A wire network of nine cells at flux 3/8 per square

1 · · ·
2 3 4 5
6 7 8 5
9 · · ·

Equal digits mark the unit squares of one cell, and thin wires follow the cells' outlines. With f = 3/8 flux quanta per square, bound the lowest eigenvalue λ of (−i d/ds − a)², where a is the vector potential along a wire and junctions are Kirchhoff. In a superconductor, λ sets the Little–Parks shift of Tc.

Bounds are rounded outwards (lower ones down, upper ones up). Percentages come from the printed bounds.

From the picture's lower left corner, the junctions are at A(0, 3), B(1, 3), C(2, 3), D(3, 3), E(0, 2), F(1, 2), G(2, 2), H(3, 2), I(0, 1), J(1, 1), K(2, 1), L(3, 1). A ring of length P whose flux is δ from an integer costs at least (2πδ/P)². Share out each wire's kinetic energy among rings:

cells enclosed | wires | P | flux | level | share | share×level ≥
1 | AB AB′ | 4 | 3/8 | 9π²/256 | 1/3 | 0.115
2 | AB AE BF EF | 4 | 3/8 | 9π²/256 | 1/3 | 0.115
4 | CD CG DH GH | 4 | 3/8 | 9π²/256 | 1/6 | 0.057
6 | EF EI FJ IJ | 4 | 3/8 | 9π²/256 | 1/6 | 0.057
7 | FG FJ GK JK | 4 | 3/8 | 9π²/256 | 1/6 | 0.057
8 | GH GK HL KL | 4 | 3/8 | 9π²/256 | 1/6 | 0.057
9 | IJ IJ′ | 4 | 3/8 | 9π²/256 | 1/3 | 0.115
3, 4, 5 | BC BF CD DL FG GH HL | 10 | 3/2 | π²/100 | 1/3 | 0.032
4, 5, 8 | CD CG DL GK KL | 8 | 3/2 | π²/64 | 1/3 | 0.051
5, 7, 8 | DH DL FG FJ GH JK KL | 10 | 3/2 | π²/100 | 1/3 | 0.032
1, 2, 3, 6 | AB′ AE BC CG EI FG FJ IJ | 10 | 3/2 | π²/100 | 1/6 | 0.016
2, 3, 6, 7 | AB AE BC CG EI GK IJ JK | 8 | 3/2 | π²/64 | 1/6 | 0.025
3, 4, 7, 8 | BC BF CD DH FJ HL JK KL | 8 | 3/2 | π²/64 | 1/6 | 0.025
3, 6, 7, 9 | BC BF CG EF EI GK IJ′ JK | 10 | 3/2 | π²/100 | 1/6 | 0.016

No wire's shares may exceed 1 in all, and each wire collects share×level from every ring through it. The phase θ is for later.

wire | cells beside it | ℓ | θ = 2πf∫x dy | share used | cost per probability
AB | 1, 2 | 1 | 0 | 5/6 | 0.115 + 0.115 + 0.025 = 0.255
AB′ | 1 | 3 | −3π/4 | 1/2 | 0.115 + 0.016 = 0.131
AE | 2 | 1 | 0 | 2/3 | 0.115 + 0.016 + 0.025 = 0.156
BC | 3 | 1 | 0 | 1 | 0.032 + 0.016 + 0.025 + 0.025 + 0.016 = 0.114
BF | 2, 3 | 1 | −3π/4 | 1 | 0.115 + 0.032 + 0.025 + 0.016 = 0.188
CD | 4 | 1 | 0 | 1 | 0.057 + 0.032 + 0.051 + 0.025 = 0.165
CG | 3, 4 | 1 | −3π/2 | 1 | 0.057 + 0.051 + 0.016 + 0.025 + 0.016 = 0.165
DH | 4, 5 | 1 | −9π/4 | 2/3 | 0.057 + 0.032 + 0.025 = 0.114
DL | 5 | 4 | −6π | 1 | 0.032 + 0.051 + 0.032 = 0.115
EF | 2, 6 | 1 | 0 | 2/3 | 0.115 + 0.057 + 0.016 = 0.188
EI | 6 | 1 | 0 | 2/3 | 0.057 + 0.016 + 0.025 + 0.016 = 0.114
FG | 3, 7 | 1 | 0 | 1 | 0.057 + 0.032 + 0.032 + 0.016 = 0.137
FJ | 6, 7 | 1 | −3π/4 | 1 | 0.057 + 0.057 + 0.032 + 0.016 + 0.025 = 0.187
GH | 4, 8 | 1 | 0 | 1 | 0.057 + 0.057 + 0.032 + 0.032 = 0.178
GK | 7, 8 | 1 | −3π/2 | 1 | 0.057 + 0.057 + 0.051 + 0.025 + 0.016 = 0.206
HL | 5, 8 | 1 | −9π/4 | 2/3 | 0.057 + 0.032 + 0.025 = 0.114
IJ | 6, 9 | 1 | 0 | 5/6 | 0.057 + 0.115 + 0.016 + 0.025 = 0.213
IJ′ | 9 | 3 | 3π/4 | 1/2 | 0.115 + 0.016 = 0.131
JK | 7 | 1 | 0 | 1 | 0.057 + 0.032 + 0.025 + 0.025 + 0.016 = 0.155
KL | 8 | 1 | 0 | 1 | 0.057 + 0.051 + 0.032 + 0.025 = 0.165

The cheapest wire bounds the whole, so λ ≥ 0.114, set by BC, DH, EI and HL. From above, London's trial state has constant modulus. If its phase winds (0, 0, 1, 0, 1, 1, 0, 0, 0) times around the cells, its loop currents 2πj obey Kirchhoff's equations, with lengths as resistances and winding − flux as the source:

4j₁ − j₂ = −3/8
−j₁ + 4j₂ − j₃ − j₆ = −3/8
−j₂ + 4j₃ − j₄ − j₇ = 1 − 3/8
−j₃ + 4j₄ − j₅ − j₈ = −3/8
−j₄ + 6j₅ − j₈ = 1 − 3/4
−j₂ + 4j₆ − j₇ − j₉ = 1 − 3/8
−j₃ − j₆ + 4j₇ − j₈ = −3/8
−j₄ − j₅ − j₇ + 4j₈ = −3/8
−j₆ + 4j₉ = −3/8

Thus j ≈ (−0.11224, −0.07397, 0.09103, −0.10591, 0.00063, 0.10035, −0.08098, −0.14032, −0.06866), and Σj×(right side) ≈ 0.33805. Times 4π², over the total length 27, this gives λ ≤ 0.4943. The windings (0, 0, 1, 0, 1, 1, 0, 1, 0) give the next-lowest value, 0.5562.

Solving on each wire gives an exact count. The levels below k² number Σ⌊kℓ/π⌋ plus the negative pivots of the Hermitian matrix with diagonal Σ cot kℓ and off-diagonals −Σexp(iθ)/sin kℓ.

Here every kℓ is below π, so only the pivots count.

k | pivots, A to L | count
0.5015 | 3.71, 4.90, 4.59, 2.24, 4.11, 5.52, 5.39, 3.08, 2.51, 4.09, 3.68, 0.0017 | 0
0.5016 | 3.71, 4.90, 4.59, 2.24, 4.11, 5.51, 5.39, 3.08, 2.51, 4.09, 3.68, −0.00094 | 1

The count gives 0.25150 ≤ λ ≤ 0.25161. The rings reach 45% of that upper bound, and London's exceeds it by 96%.

The three methods at this and other fields:

flux f | rings' bound, best shares | λ | London's bound | windings
1/12 | 0.0371 | 0.0693 to 0.0694 | 0.0713 | (0, 0, 0, 0, 0, 0, 0, 0, 0)
1/6 | 0.111 | 0.215 to 0.216 | 0.268 | (0, 0, 0, 0, 1, 0, 0, 0, 0)
1/4 | 0.167 | 0.273 to 0.274 | 0.408 | (0, 0, 0, 0, 1, 0, 1, 0, 0)
1/3 | 0.105 | 0.263 to 0.264 | 0.465 | (0, 0, 1, 0, 1, 1, 0, 0, 0)
3/8 | 0.122 | 0.25150 to 0.25161 | 0.495 | (0, 0, 1, 0, 1, 1, 0, 0, 0)
5/12 | 0.0841 | 0.235 to 0.236 | 0.522 | (0, 0, 1, 0, 1, 1, 0, 1, 0)
1/2 | 0.154 | 0.213 to 0.214 | 0.482 | (0, 1, 0, 1, 1, 0, 1, 0, 1)